Error bounds on the dipole moment μ_z of H₃SiI

H₃SiI has Si–I in that order along the threefold axis z, and one H in the yz plane. It has Si–H = 1.49 Å, Si–I = 2.47 Å and ∠HSiI = 109°. Ĥ is the Coulomb Hamiltonian of 6 electrons (36 more are frozen) in 8 orbitals: 9a₁² 6e⁴ of Hartree–Fock (RHF) in def2-TZVP (whose core potential replaces a further 28 electrons, not counted in the labels), and the span of their 5 most occupied MP2 natural virtuals. Its rounded integrals define a finite-basis problem, not the continuum one. Energies are in mEh, with totals counted from E(RHF) = −587.385 Eh. The Fock levels are 9a₁ −447, 6e −376, 10a₁ 257, 7e 387 and 8e 468. Percentages are uncertified weights of vectors in excitations i → a of the RHF determinant (only the largest are listed).

ψ is the lowest of 606 ¹A′ states (in Cs), and A is the dipole moment μ_z, Σqz over all charges q, about the centre of nuclear charge (in D). Operators are projected on these states. Enclose ⟨A⟩ in ψ from the means E, a and standard deviations σ, Δ of Ĥ, A in trial states φ: the normalized Møller–Plesset wavefunctions through a given order. A sharp floor under the second level may be used. Bounds are rounded outwards. Widths are taken from the printed bounds; other table entries, intermediate steps and diagnostics use unrounded values.

As an exception, ratios quoted in the text come from the printed numbers. Bounds on sin θ and the margin after ± are rounded up, and the worst-case cos θ down.

The one-electron matrix of A has the rounded eigenvalues −4.96 (×2), −4.86, −2.84 (×2), 1.59 (×2), 4.08, and the frozen electrons add 6.04. Filling the unrounded ones from either end with 3 pairs gives A₋ = −23.6 ≤ A ≤ A₊ = 20.6. Shell by shell, RHF gives 6.042 (frozen electrons) + 2×0.363 (9a₁) − 4×2.052 (6e) ≈ −1.44. The determinant's Δ² = 4×3.25² (6e → 7e) + 2×4.41² (9a₁ → 10a₁) + … ≈ 9.01², and its σ² = 304² is 28% 6e² → 8e², 21% 9a₁ 6e → 10a₁ 7e and 18% 9a₁ 6e → 7e 8e. The second ¹A′ level (95% 6e → 10a₁), rounded down, is β = 312. A verified Cholesky factorization of Ĥ − β plus a rank-one term proves that only ψ lies below it (this step needs the whole matrix, and is not timed below).

Write ψ = φ cos θ + χ sin θ, with χ ⊥ φ. Any admixture of levels above β adds to the spread of φ's energy, so (Temple, Eckart) tan θ ≤ σ/(β − E), which for order 1 is 74.87/(312 + 64.2): at worst, sin θ = 0.1952 and cos θ = 0.9807. If B ⪰ 0 has mean b in φ, Cauchy–Schwarz gives ⟨B⟩ ≥ ⟨ψ|B|φ⟩²/b ≥ (b cos θ − Δ sin θ)²/b for a positive bracket (Weinhold). Here a = −1.48 and Δ = 7.604. For B = A + 23.6 the bracket is 22.12×0.9807 − 7.604×0.1952 = 20.21, so ⟨A⟩ ≥ −23.6 + 20.21²/22.12 ≈ −5.2. For B = 20.6 − A the bracket is 22.08×0.9807 − 7.604×0.1952 = 20.17, so ⟨A⟩ ≤ 20.6 − 20.17²/22.08 ≈ 2.2. Without Δ, the bound a ± (A₊ − A₋) sin θ = −1.48 ± 8.63 is 2.3 times as wide.

The same steps for each trial state, with the milliseconds taken to find it, give:
φ | dimension | ms | E | σ | a | Δ | sin θ ≤ | lower | upper
RHF | 1 | <0.1 | 0.0 | 304 | −1.44 | 9.01 | 0.699 | −19.5 | 16.6
order 1 | 73 | 0.3 | −64.2 | 74.9 | −1.48 | 7.60 | 0.196 | −5.2 | 2.2
order 2 | 464 | 0.5 | −67.2 | 23.1 | −1.52 | 7.43 | 0.0610 | −2.6 | −0.5
order 3 | 606 | 0.7 | −67.4 | 6.13 | −1.53 | 7.42 | 0.0162 | −1.78 | −1.28
order 4 | 606 | 0.9 | −67.5 | 1.94 | −1.53 | 7.42 | 0.00511 | −1.62 | −1.45
order 6 | 606 | 1 | −67.5 | 0.200 | −1.534 | 7.41 | 0.000528 | −1.542 | −1.526
order 8 | 606 | 2 | −67.5 | 0.0199 | −1.5340 | 7.41 | 5.25×10⁻⁵ | −1.5348 | −1.5332

The RHF value, −1.44047, is first excluded by order 4, and order 8 proves that correlation in this space lowers ⟨A⟩ by 0.0927 to 0.0944 D. ⟨A⟩ is negative, as order 2 is the first to prove. The width at order 8 is 1.7% of 0.0935, the distance from RHF's −1.4405 to the uncertified true −1.5340.

Diagonalization (uncertified) gives E₀ = −67.47 and ⟨A⟩ = −1.53400, and locates the slack. For some of the trial states, the table compares the bound on sin θ that an exact E₀ would allow with the true value, and then shows what the error χ is made of and how much it changes ⟨A⟩:
φ | E − E₀ | Eckart's √((E − E₀)/(β − E₀)) | true sin θ | χ | unsigned cosine of χ and (A − a)φ | linear term, sin 2θ ⟨χ, Aφ⟩ | ⟨A⟩ − a
order 1 | 3.3 | 0.094 | 0.049 | 50% doubles | 0.068 | −0.051 | −0.053
order 2 | 0.29 | 0.028 | 0.015 | 41% doubles | 0.043 | −0.0094 | −0.0096
order 3 | 0.023 | 0.0078 | 0.0043 | 48% doubles | 0.012 | −0.00078 | −0.00079
order 4 | 0.0022 | 0.0024 | 0.0013 | 48% doubles | 0.0031 | 5.7×10⁻⁵ | 5.6×10⁻⁵
order 6 | 2.1×10⁻⁵ | 0.00024 | 0.00012 | 46% quadruples | 0.047 | 8.0×10⁻⁵ | 8.0×10⁻⁵

At order 2, the bound on sin θ is 4.1 times the truth: it allows for an error only 379 above E₀, while the root-mean-square excitation is 1560.

With order 8's sin θ ≤ 5.25×10⁻⁵, other observables are bounded too:
observable | range | RHF | a | Δ | lower | upper
electron repulsion, Σ1/r_ij over pairs of the 6 active electrons (in Eh) | [4.39, 5.99] | 4.7266 | 4.612351 | 0.280 | 4.612322 | 4.612381
number of promoted electrons, the total occupation of the orbitals that RHF leaves empty | [0, 6] | 0 | 0.099017 | 0.442 | 0.098970 | 0.099063

Varying Si–I, with new orbitals, order 8 gives:
Si–I | β − E | σ | sin θ ≤ | range | a | Δ | lower | upper
2.10 Å | 472 | 0.00923 | 1.96×10⁻⁵ | [−25.8, 17.6] | −0.26643 | 7.29 | −0.26672 | −0.26614
2.47 Å | 379 | 0.0199 | 5.25×10⁻⁵ | [−23.6, 20.6] | −1.5340 | 7.41 | −1.5348 | −1.5332
2.90 Å | 263 | 0.0371 | 0.000141 | [−23.5, 23] | −3.1638 | 7.79 | −3.1660 | −3.1616
3.30 Å | 167 | 0.112 | 0.000671 | [−24.4, 24.7] | −4.521 | 8.09 | −4.532 | −4.509
4.00 Å | 63 | 0.625 | 0.00998 | [−27.1, 27.4] | −5.33 | 8.40 | −5.50 | −5.15

So ⟨A⟩ falls at each step from 2.10 Å to 4.00 Å.